Weighted clusters for the spin-1/2 Heisenberg model in a field on a modulated triangular lattice, J = (1, 0.8, 0.3), h = 1

Spins 1/2 sit on an infinite triangular lattice with a periodic pattern of couplings. Its 2D cell has two sites (A, B), and A(1,0) is A shifted by (1,0) cells. Each cell's six bonds form three symmetry classes:
class 1, J₁ = 1: A–A(1,0) (making chains)
class 2, J₂ = 0.8: B–B(1,0) (making chains)
class 3, J₃ = 0.3: A–B, A–B(1,0), A–B(0,1), A–B(1,1) (making a connected net)
H = Σ J Sᵢ·Sⱼ − h Σ Sᶻᵢ counts each bond once, with h = 1 and ħ = 1. Bound the ground-state energy per site, e.

Bounds are rounded outwards (lower ones down, upper ones up), and the levels in the term-by-term sum down; a tiny safety margin can shift even round values. Unless stated otherwise, gaps and percentages come from the printed numbers.

Let c₁, c₂, c₃ be the means of ⟨S·S⟩ over each class and m(A), m(B) those of ⟨Sᶻ⟩ over each letter's sites. Then e = 0.5 c₁ + 0.4 c₂ + 0.6 c₃ − 0.5 m(A) − 0.5 m(B). Let each bond take the field 0.3125 |J| from an A site and (5/14)|J| from a B site. One bond splits by its total Sᶻ, with levels −0.75, 0.25, −0.0625, 0.5625 in class 1; −0.6, 0.2, −3/35, 17/35 in class 2; −0.075 ± √(0.15² + (3/448)²), −57/2240, 393/2240 in class 3. Term by term, e ≥ −(1/2) × 0.75 − (1/2) × 0.6 − 2 × 0.2252 = −1.1254.

Any state bounds e from above. These repeat a unit along the given cell vectors, perhaps with commuting or disjoint gates on top, so that interval arithmetic can evaluate them on the infinite lattice.
optimized unit | repeated by | e ≤
22 unentangled spins | (4,1) (3,−2) | −0.3377
14 spins with 42 commuting gates exp(−iθSᶻSᶻ), one a bond, in local axes | (3,2) (2,−1) | −0.4209
one 16-site cluster | (3,1) (2,−2) | −0.4457
one 16-site cluster joined by three 4-site gates | (3,1) (2,−2) | −0.4556

For Anderson's cluster bound, spread one cell's total couplings, 1 for c₁, 0.8 for c₂, 1.2 for c₃, −1 for m(A) and −1 for m(B), over the matching terms in a cluster, to make an operator W. Averaged over its symmetry copies, ⟨W⟩ = 2e in the ground state, so e ≥ λ/2 for its lowest eigenvalue λ. The weights can be tuned, and other terms added with weights that cancel over equivalent places, since neither changes that average. These are six of 50 clusters tried with tuned weights, each the best trade-off of bound and simplicity in its size range, except V, picked as a weaker contrast:
I, a class-3 bond with four of its eight neighbours: A, B, A(−1,0), B(1,0), A(1,0), B(−1,0)
II, a triangle with five of its nine neighbours: A, B, A(−1,0), B(0,1), B(1,0), B(−1,0), A(1,0), A(−2,0)
III, a triangle with five of its nine neighbours and two further sites: A, B, A(−1,0), B(0,1), B(1,0), B(−1,0), A(1,0), A(−2,0), B(2,0), B(−2,0)
IV, a triangle with seven of its nine neighbours and two further sites: A, B, B(1,0), A(0,−1), A(1,0), A(−1,0), B(0,1), B(1,1), B(−1,0), B(2,0), A(2,0), A(−2,0)
V, a class-1 bond with six of its eight neighbours and four further sites: A, A(1,0), B(1,0), B(1,1), B, B(0,1), B(2,0), B(2,1), A(0,1), A(0,−1), A(1,1), A(1,−1)
VI, a triangle with seven of its nine neighbours and four further sites: A, B, B(1,0), A(0,−1), A(1,0), A(−1,0), B(0,1), B(1,1), B(−1,0), B(2,0), A(2,0), A(−2,0), B(−1,1), B(2,1)

The table has certified lower bounds on e, with the number of free weights in brackets. The gap is from a row's best bound to the best trial state's energy, relative to that energy's magnitude, 0.4556.
cluster | sites | bonds by class | equal weights | tuned weights | added pair terms | added three-site terms | gap | seconds
I | 6 | 2+2+5 | −0.6075 | −0.5356 (10) | −0.5341 (26) | −0.5306 (62) | 16% | 0.3
II | 8 | 3+2+8 | −0.6040 | −0.5153 (7) | −0.5137 (19) | −0.5103 (58) | 12% | 1
III | 10 | 3+4+10 | −0.5593 | −0.4945 (10) | −0.4935 (32) | −0.4912 (124) | 7.8% | 4
IV | 12 | 4+4+14 | −0.5762 | −0.4930 (14) | −0.4917 (50) | not run | 7.9% | 5
V | 12 | 3+4+16 | −0.6645 | −0.6251 (6) | −0.6251 (20) | −0.6251 (80) | 37% | 4
VI | 14 | 4+6+18 | −0.5718 | −0.4917 (18) | −0.4906 (76) | not run | 7.7% | 22
On VI, tuned weights close 69% of the gap from −0.5718 and added pair terms 0.95%. The 10 sites of III beat the 12 of V by 0.1339.

Number the sites of III from 1 to 10. Each row's terms share its weight evenly.
for | terms | equal weight | mean in a ground state of that W | tuned weight
c₁ | 1–3 | 1/3 | −0.218 | 0.457
c₁ | 1–7, 3–8 | 2/3 | −0.656 | 0.543
c₂ | 2–5, 2–6 | 0.4 | −0.364 | 0.566
c₂ | 5–9, 6–10 | 0.4 | −0.576 | 0.234
c₃ | 1–2, 2–3 | 0.24 | −0.054 | 0.411
c₃ | 1–4, 3–4 | 0.24 | −0.090 | 0.162
c₃ | 1–5, 3–6 | 0.24 | −0.047 | 0.355
c₃ | 5–7, 6–8 | 0.24 | 0.022 | 0.198
c₃ | 7–9, 8–10 | 0.24 | −0.083 | 0.074
m(A) | 1, 3 | −0.5 | −0.045 | −0.736
m(A) | 7, 8 | −0.5 | 0.072 | −0.264
m(B) | 2 | −1/6 | 0.293 | −0.36
m(B) | 4 | −1/6 | 0.479 | −0.016
m(B) | 5, 6 | −1/3 | −0.148 | −0.5
m(B) | 9, 10 | −1/3 | 0.235 | −0.124
Equal weights let m(B) be −0.148 on site 5 but 0.479 on the equivalent site 4. Tuning gives these two terms the weights −0.25 and −0.016, and both means become 0.136 in a mixture of the tuned W's lowest states. For total Sᶻ = 0, 1, 2, 3, 4, W's lowest levels are −0.9886, −0.9888, −0.9893, −0.9548, −0.7620, and no other sector goes below the least of them. With these rounded weights, interval Cholesky factorization proves W ≥ −0.9893, so e ≥ −0.4947. The table's −0.4945 comes from a separate certificate, with the weights tuned to seven decimals.

That optimum still tells apart operators that the lattice makes equivalent. Added terms equalize the sets (a), (b) and (c) in turn, each the best of up to four tried, using eight of the 22 further free weights.
set | added terms | mean just before its turn | weight
(a) | SˣSˣ + SʸSʸ on 1–6, 3–5 | 0.040 | 0.063
(a) | SˣSˣ + SʸSʸ on 1–9, 3–10 | 0.024 | −0.058
(a) | SˣSˣ + SʸSʸ on 2–7, 2–8 | 0.038 | 0.068
(a) | SˣSˣ + SʸSʸ on 4–7, 4–8 | 0.025 | −0.073
(b) | SˣSˣ + SʸSʸ on 1–2, 2–3 | −0.019 | −0.037
(b) | SˣSˣ + SʸSʸ on 1–4, 3–4 | −0.021 | −0.089
(b) | SˣSˣ + SʸSʸ on 1–5, 3–6 | −0.021 | −0.01
(b) | SˣSˣ + SʸSʸ on 5–7, 6–8 | −0.017 | 0.06
(b) | SˣSˣ + SʸSʸ on 7–9, 8–10 | −0.014 | 0.076
(c) | Sᶻ₁Sᶻ₁₀, Sᶻ₃Sᶻ₉ | −0.006 | 0.046
(c) | Sᶻ₆Sᶻ₇, Sᶻ₅Sᶻ₈ | −0.016 | −0.046
The 15 earlier weights are now 0.46, 0.54, 0.563, 0.237, 0.497, 0.193, 0.362, 0.154, −0.006, −0.756, −0.244, −0.356, −0.018, −0.49, −0.136. With this rounding, W ≥ −0.9874, so e ≥ −0.4937, a gain of 0.001. With unrounded weights, the three steps bring 63%, 23% and 14% of the gain. The table's −0.4935 comes from a separate certificate, with all 32 free weights tuned to seven decimals.

The best lower bound is the table's entry for VI with added pair terms, whose certificate isn't printed. So −0.4906 ≤ e ≤ −0.4556, which is 0.1179 to 0.1529 below the unentangled state's −0.3377. Diagonalizing 16 sites with periods (4,0) (0,2) gives an uncertified −0.4778.
uncertified mean | optimum of cluster VI | best trial state | difference × coefficient in e
c₁ | −0.4204 | −0.3632 | 0.0286
c₂ | −0.3878 | −0.3673 | 0.0082
c₃ | −0.0071 | −0.0035 | 0.0022
m(A) | 0.1029 | 0.1247 | −0.0109
m(B) | 0.1391 | 0.1253 | 0.0069
The last column adds up to 0.0350, which is cluster VI's gap.

Retuning cluster IV, without added terms, at other values of h gives these bounds, beside some of its uncertified means:
h | e ≥ | m(A) | m(B)
0.25 | −0.4415 | 0.03 | 0.01
0.5 | −0.4502 | 0.07 | 0.03
0.75 | −0.4672 | 0.09 | 0.08
1.25 | −0.5282 | 0.12 | 0.21
1.5 | −0.5721 | 0.14 | 0.24
2 | −0.6982 | 0.19 | 0.49
Used as a trial state at another h, the original ground state has energy e + (−0.5 m(A) − 0.5 m(B))(h − 1), which can't be below that row's bound. Since e ≤ −0.4556, h = 1.5 gives 0.5 m(A) + 0.5 m(B) ≤ (−0.5721 + 0.4556)/(−0.5) ≤ 0.233 and h = 0.25 gives 0.5 m(A) + 0.5 m(B) ≥ (−0.4415 + 0.4556)/0.75 ≥ 0.018.